Partition function of an Ising spin glass on a wheel of 7 spokes

Spins σ = ±1 on sites a to h have H = −ΣJσσ′ over 14 bonds.
J = 1: ad, ae, af, ag, ah, bc, ef
J = −1: de, fg
J = 2: ac, cd, gh
J = −2: ab, bh
Bound ln Z at kT = 2.

Bounds are rounded outwards (lower ones down, upper ones up), and the gaps between them come from the printed numbers.

As a trial state, keep only the tree ab, ac, af, bh, cd, ef, gh. Correlations multiply along it, with t₁ = tanh(1/2) = 0.4621 and t₂ = tanh(1) = 0.7616, so the other bonds' J⟨σσ⟩ are: ad via c, t₂²; ae via f, t₁²; ag via bh, t₂³; ah via b, t₂²; bc via a, −t₂²; de via caf, −t₁²t₂²; fg via abh, −t₁t₂³. Gibbs–Bogoliubov adds (t₁² + t₂² + t₂³ − t₁²t₂² − t₁t₂³)/T to 8 ln 2 + 5 ln cosh(1) + 2 ln cosh(1/2), so ln Z ≥ 8.407. Retuning the tree's correlations gives 8.523, with af moving most, to 0.22.

If a random tree contains each bond with probability ρ, then H is the mean of tree models with couplings J/ρ, and convexity bounds ln Z from above. With the two trees
ac, af, ah, bh, cd, de, fg
ab, ad, ae, ag, bc, ef, gh
equally likely, ln Z ≤ 8 ln 2 + (5/2) ln cosh(2) + (9/2) ln cosh(1) ≤ 10.810. Weighting all spanning trees by Π|J| makes ρ = |J| times the effective resistance: it runs from about 0.33 on ah to 28/41 on gh. The unrounded values give 10.717.

Any n sites can hold Σρ ≤ n − 1, and within that limit the best ρ evens out |J|/ρ. Taking the densest part each time, and then contracting it, gives the bonds among a, b, c, d, g, h, with Σ|J| = 14 for five tree bonds; then ae, af, de, ef, fg, with Σ|J| = 5 for two tree bonds. So ln Z ≤ 8 ln 2 + 5 ln cosh(7/5) + 2 ln cosh(5/4) ≤ 10.647, whatever the signs.

Splitting Z by the relative signs of some spins merges them into one, which feels the sum of their fields. Each line bounds one branch's ln Z with its own best ρ, after any constant ΣJσσ′/T among the merged spins.
a = c: field −b + 3d + e + f + g + h; 1 + 7 ln 2 + ln cosh(3/2) + 5 ln cosh(6/5) ≤ 9.676
a = −c: field −3b − d + e + f + g + h; −1 + 7 ln 2 + 3 ln cosh(3/2) + 3 ln cosh(1) ≤ 7.720
a = c = f: field −b + 3d + 2e + h; 3/2 + 6 ln 2 + 2 ln cosh(3/2) + 3 ln cosh(1) ≤ 8.672
a = c = −f: field −b + 3d + 2g + h; 1/2 + 6 ln 2 + ln cosh(3/2) + 3 ln cosh(4/3) + ln cosh(1/2) ≤ 7.757
a = −c = f: field −3b − d + 2e + h; −1/2 + 6 ln 2 + 2 ln cosh(3/2) + 3 ln cosh(1) ≤ 6.672
a = −c = −f: field −3b − d + 2g + h; −3/2 + 6 ln 2 + 3 ln cosh(5/3) + 2 ln cosh(1/2) ≤ 5.925
a = c = f = d: field −b + e + h; 3 + 5 ln 2 + 3 ln cosh(1) + ln cosh(1/2) ≤ 7.888
a = c = f = −d: field −b + 3e + h; 5 ln 2 + ln cosh(3/2) + 3 ln cosh(1) ≤ 5.623
a = c = −f = d: field −b − e + 2g + h; 2 + 5 ln 2 + 3 ln cosh(4/3) + ln cosh(1/2) ≤ 7.708
a = c = −f = −d: field −b + e + 2g + h; −1 + 5 ln 2 + 3 ln cosh(4/3) + ln cosh(1/2) ≤ 4.708
a = −c = f = d: field −3b + e + h; −1 + 5 ln 2 + 2 ln cosh(3/2) + ln cosh(1) + ln cosh(1/2) ≤ 4.731
a = −c = f = −d: field −3b + 3e + h; 5 ln 2 + 3 ln cosh(3/2) + ln cosh(1) ≤ 6.466
a = −c = −f = d: field −3b − e + 2g + h; −2 + 5 ln 2 + 3 ln cosh(5/3) + ln cosh(1/2) ≤ 4.612
a = −c = −f = −d: field −3b + e + 2g + h; −1 + 5 ln 2 + 3 ln cosh(5/3) + ln cosh(1/2) ≤ 5.612
The table sums Z over these branches and those of further splits, giving each its own retuned tree for the lower bound. The spins are picked greedily for the upper bound, in an untimed search. Gaps are relative to ln Z − 8 ln 2, which by enumeration is 3.162.
spins merged | ln Z ≥ | ln Z ≤ | gap | time
ac | 8.613 | 9.809 | 38% | 0.05 s
acf | 8.675 | 9.142 | 15% | 0.08 s
acfd | 8.687 | 8.766 | 2.5% | 0.1 s
acfdh | 8.706 | 8.707 | 0.032% | 0.02 s

Of seven rings of 3 bonds, abc, ade and afg are frustrated; of seven rings of 4 bonds, abcd, acbh, acde, adef, aefg and afgh are frustrated. Enumeration gives the levels −13 (×4), −11 (×6), −9 (×8), −7 (×20), … and ln Z = 8.707. Bethe's choice ρ = 1 gives 8.795, which the bounds already show to be too high. At other temperatures, without branching, ln Z is bounded as follows.
T | tree ≥ | exact | reweighted ≤
8 | 5.72 | 5.78 | 5.95
4 | 6.30 | 6.45 | 7.05
1 | 14.54 | 14.61 | 19.73
1/2 | 27.40 | 27.41 | 38.70